A ring of 18 squares around 1/6 of a flux quantum

A B C D E
F ○ G H I
J K L M N
O P Q R ·

A flux f = 1/6 threads the hole ○, and the lettered unit squares are field-free, with Neumann walls. Bound the lowest eigenvalue λ₁ of the continuum magnetic Laplacian.

Bounds, including those on the difference between two levels, are rounded outwards (lower ones down, upper ones up). Gaps and that difference come from the printed bounds.

For an upper bound, let ψ have constant modulus, and let its phase change only across the strips from the hole to the outside: B and F of length 1; KP of length 2; GHI of length 3. They add like resistors, to Σ1/length = 17/6, so λ₁ ≤ (π/3)²/(18×17/6) ≤ 0.0216.

From below, split ψ into its means on the squares and a remainder, which costs at least π². That gives 1/λ₁ ≤ 1/a + 1/π², where a is the lowest level of the squares' graph Laplacian, with the phase π/3 on JK and OP. Less 0.00921, that matrix has these Gaussian pivots:

square | neighbours | diagonal | pivot
A | B F | 1.99079 | 1.991
B | A C | 1.99079 | 1.488
C | B D G | 2.99079 | 2.319
D | C E H | 2.99079 | 2.560
E | D I | 1.99079 | 1.600
F | A J | 1.99079 | 1.260
G | C H L | 2.99079 | 2.445
H | D G I M | 3.99079 | 2.892
I | E H N | 2.99079 | 1.775
J | F K O | 2.99079 | 2.179
K | J L P | 2.99079 | 2.532
L | G K M Q | 3.99079 | 3.038
M | H L N R | 3.99079 | 3.014
N | I M | 1.99079 | 0.839
O | J P | 1.99079 | 1.421
P | K O Q | 2.99079 | 1.464
Q | L P R | 2.99079 | 1.426
R | M Q | 1.99079 | 0.00011

All 18 are positive, so a > 0.00921 and λ₁ ≥ 0.00920. On Crouzeix–Raviart triangles of diameter h:

h | edges | Liu's bound | linear Ritz | gap/Ritz | time
1 | 119 | 0.0101 | 0.0129 | 22% | 20 ms
1/2 | 454 | 0.0107 | 0.0119 | 10% | 40 ms
1/4 | 1772 | 0.01107 | 0.01151 | 3.8% | 80 ms
1/8 | 7000 | 0.01119 | 0.01138 | 1.7% | 0.5 s

Given Liu's bound on a higher level, Lehmann–Goerisch with quartic elements encloses two.

f | graph bound | given | λ₁ | λ₂ | strips' bound
1/16 | 0.00131 | λ₃ ≥ 0.532 | 0.001626 to 0.001627 | 0.3530 to 0.3531 | π²/3264 ≤ 0.00303
1/8 | 0.00523 | λ₃ ≥ 0.551 | 0.006429 to 0.006430 | 0.3336 to 0.3338 | π²/816 ≤ 0.0121
1/6 | 0.00920 | λ₃ ≥ 0.568 | 0.01128 to 0.01129 | 0.3171 to 0.3172 | π²/459 ≤ 0.0216
1/4 | 0.0198 | λ₃ ≥ 0.603 | 0.02435 to 0.02436 | 0.2810 to 0.2811 | π²/204 ≤ 0.0484
3/8 | 0.0392 | λ₃ ≥ 0.649 | 0.04799 to 0.04800 | 0.2320 to 0.2321 | 3π²/272 ≤ 0.109
7/16 | 0.0469 | λ₃ ≥ 0.664 | 0.05741 to 0.05742 | 0.2158 to 0.2160 | 49π²/3264 ≤ 0.149
1/2 | 0.0501 | λ₃ ≥ 0.669 | 0.06113 to 0.06114 | 0.2099 to 0.2100 | π²/51 ≤ 0.194

At f = 1/2 they avoid crossing by 0.148 to 0.149, and the lower quartic state has these probabilities, in percent and uncertified:

0.1 1.4 4.6 7.0 8.2
0.7   ○ 6.0 7.5 8.4
3.0 4.9 6.7 7.9 8.6
4.5 5.6 7.0 7.9   ·